Two-sided bounds for a Dirac particle in the exponential well

In the continuum in two dimensions (ħ = c = 1, unit mass), the radial Dirac equations are G′ + κG/r = (1 + E − V)F and F′ − κF/r = (1 − E + V)G, with V = −e^(−0.4r). Bound the lowest level above −1 for κ = −1/2, κ = −3/2 and κ = 1/2. Errors are relative to the binding energy 1 − E.

Bounds are rounded outwards (lower ones down, upper ones up). Errors come from the printed numbers.

Eliminating F shows that Q = ∫[(G′ + κG/r)²/(1 + E − V) + (1 − E + V)G²] dr vanishes on an eigenfunction. Its denominator is positive for E > −1, as V ≤ 0. Completing the square with any guess y(r) for −F/G gives Q ≥ ∫(1 + y²)(L − E)G² dr, where L = V + (1 − y² + y′ − 2κy/r)/(1 + y²). So E ≥ inf L. Since Q falls as E rises, any G with Q < 0 at a trial energy under 1 puts a level below it (Talman's minimax). Averages are taken in G². From a simple start, and with coefficients from convex optimization, each step adds the term that does best and can be rounded and proved in interval arithmetic, with near ties going to the shorter formula. A few of the others, picked by rank, are compared with it, using unrounded and uncertified optima. The tables give L at a few radii, the lower bound's error, and the time to round and prove it. Errors are measured from the middle of a validated node count's interval.

Take κ = −1/2.
1. With y = 0.3, L = V + (0.91 + 0.3/r)/1.09 ≥ 0.439, tightest at r ≈ 1.0.
2. Adding e^(−0.5r) removes 98% of the error. That gain would be 98% as large with r e^(−0.2r) and 43% with r/(0.04 + r²). With y = 0.507 − 0.489e^(−0.5r), y′ + y/r = 0.507/r + 0.2445(r − 2)e^(−0.5r)/r and L ≥ 0.5857, tightest at r ≈ 0.51 and 2.4.
3. Adding r/√(0.25 + r²) removes 64% of the error. That gain would be 83% as large with 1/(0.5 + r) and 40% with r/(0.0025 + r²). With y = 13/27 − 0.4797e^(−0.5r) + 0.0188r/√(0.25 + r²), y′ + y/r = 13/(27r) + 0.23985(r − 2)e^(−0.5r)/r + 0.0752(1 + 2r²)/(1 + 4r²)^(3/2) and L ≥ 0.5881, tightest at r ≈ 0.61 and 1.9.
4. Adding r/√(4 + r²) removes 35% of the error. That gain would be 76% as large with r e^(−2r) and 9.1% with e^(−20r). With y = 0.538 − 0.537e^(−0.5r) + 0.019r/√(0.25 + r²) − 0.0481r/√(4 + r²), y′ + y/r = 0.538/r + 0.2685(r − 2)e^(−0.5r)/r + 0.076(1 + 2r²)/(1 + 4r²)^(3/2) − 0.0481(8 + r²)/(4 + r²)^(3/2) and L ≥ 0.58857, tightest at r ≈ 0.74, 2.4 and ∞.
A node count gives 0.5894261 < E < 0.5894262.
step | L(0.2) | L(0.67) | L(1.4) | L(2.6) | L(5) | error | time
1 | 1.288 | 0.481 | 0.460 | 0.587 | 0.755 | 37% | 10 ms
2 | 0.6102 | 0.5865 | 0.5882 | 0.5860 | 0.5999 | 0.91% | 0.1 s
3 | 0.5886 | 0.5883 | 0.5886 | 0.5893 | 0.6066 | 0.32% | 0.3 s
4 | 0.59098 | 0.58868 | 0.58933 | 0.58865 | 0.59901 | 0.21% | 0.4 s
G = √r e^(−0.57r) has ⟨V⟩ = −3249/5929 ≈ −0.54798 and ⟨0.57²/(1.605 − V)⟩ ≈ 0.15242, whose sum is below −0.395, so E ≤ 0.605 (3.8%). G = √r e^(−0.84√(r² + 2.25)) has ⟨V⟩ ≈ −0.56772971 and ⟨(0.84r/√(2.25 + r²))²/(1.589494 − V)⟩ ≈ 0.15722344, whose sum is below −0.410506, so E ≤ 0.589494 (0.017%). The Schrödinger equation gives about 0.59199, rest mass included, which these bounds exclude even without the node count.

Take κ = −3/2.
1. With y = 0.3, L = V + (0.91 + 0.9/r)/1.09 ≥ 0.795, tightest at r ≈ 2.3.
2. Adding r e^(−0.2r) removes 93% of the error. That gain would be 98% as large with r/(25 + r²). With y = 0.02 + 0.1656r e^(−0.2r), y′ + 3y/r = 0.06/r + 0.03312(20 − r)e^(−0.2r) and L ≥ 0.8438, tightest at r ≈ 1.0 and 3.4.
3. Adding e^(−0.5r) removes 75% of the error. That gain would be 88% as large with r/(2 + r). With y = 0.288 + 0.042r e^(−0.2r) − 0.2748e^(−0.5r), y′ + 3y/r = 0.864/r + 0.0084(20 − r)e^(−0.2r) + 0.1374(r − 6)e^(−0.5r)/r and L ≥ 0.84654, tightest at r ≈ 1.1 and 3.1.
A node count gives 0.8474527 < E < 0.8474528.
step | L(0.8) | L(1.7) | L(2.9) | L(4.6) | L(8) | error | time
1 | 1.141 | 0.814 | 0.806 | 0.856 | 0.897 | 34% | 20 ms
2 | 0.8453 | 0.8458 | 0.8442 | 0.8474 | 0.8876 | 2.4% | 80 ms
3 | 0.84749 | 0.84715 | 0.84657 | 0.84787 | 0.85493 | 0.60% | 0.2 s
G = r^(3/2) e^(−0.61r) has ⟨V⟩ ≈ −0.321647 and ⟨0.61²/(1.8507 − V)⟩ ≈ 0.172335, whose sum is below −0.1493, so E ≤ 0.8507 (2.1%). G = r^(3/2) e^(−0.711√(r² + 2.25)) has ⟨V⟩ ≈ −0.32904957 and ⟨(0.711r/√(2.25 + r²))²/(1.847477 − V)⟩ ≈ 0.17652636, whose sum is below −0.152523, so E ≤ 0.847477 (0.016%).

Take κ = 1/2.
1. With y = −0.72/r + 0.23, y′ − y/r = 1.44/r² − 0.23/r and L ≥ 0.757, tightest at r ≈ 2.1.
2. Adding r e^(−0.2r) removes 91% of the error. That gain would be 99% as large with r/(25 + r²). With y = −0.7/r − 0.07 + 0.185r e^(−0.2r), y′ − y/r = 1.4/r² + 0.07/r − 0.037r e^(−0.2r) and L ≥ 0.8167, tightest at r ≈ 3.0.
3. Adding 1/(5 + r) removes 80% of the error. That gain would be 92% as large with r/(10 + r). With y = −0.7088/r + 0.3 + 0.098r e^(−0.2r) − 1.716/(5 + r), y′ − y/r = 1.4176/r² − 0.3/r − 0.0196r e^(−0.2r) + 1.716(5 + 2r)/(r(5 + r)²) and L ≥ 0.8215, tightest at r ≈ 0, 1.4 and 4.1.
A node count gives 0.8226835 < E < 0.8226836.
step | L(0.4) | L(1.4) | L(2.6) | L(4.3) | L(7) | error | time
1 | 1.157 | 0.807 | 0.766 | 0.837 | 0.904 | 37% | 0.1 s
2 | 0.8298 | 0.8191 | 0.8172 | 0.8240 | 0.8708 | 3.4% | 0.1 s
3 | 0.8364 | 0.8216 | 0.8223 | 0.8216 | 0.8282 | 0.67% | 0.2 s
G = r^(3/2) e^(−0.65r) has ⟨V⟩ = −28561/83521 ≈ −0.341962 and ⟨(2/r − 0.65)²/(1.8258 − V)⟩ ≈ 0.167681, whose sum is below −0.1742, so E ≤ 0.8258 (1.8%). G = r^(3/2) e^(−0.77√(r² + 2.25)) has ⟨V⟩ ≈ −0.35060284 and ⟨(2/r − 0.77r/√(2.25 + r²))²/(1.822739 − V)⟩ ≈ 0.17334107, whose sum is below −0.177261, so E ≤ 0.822739 (0.031%).

Without the node counts, the best bounds above put E(−3/2) − E(−1/2) between 0.2570 and 0.2590, and E(1/2) − E(−3/2) between −0.0260 and −0.0238, which fixes the sign of this spin–orbit splitting.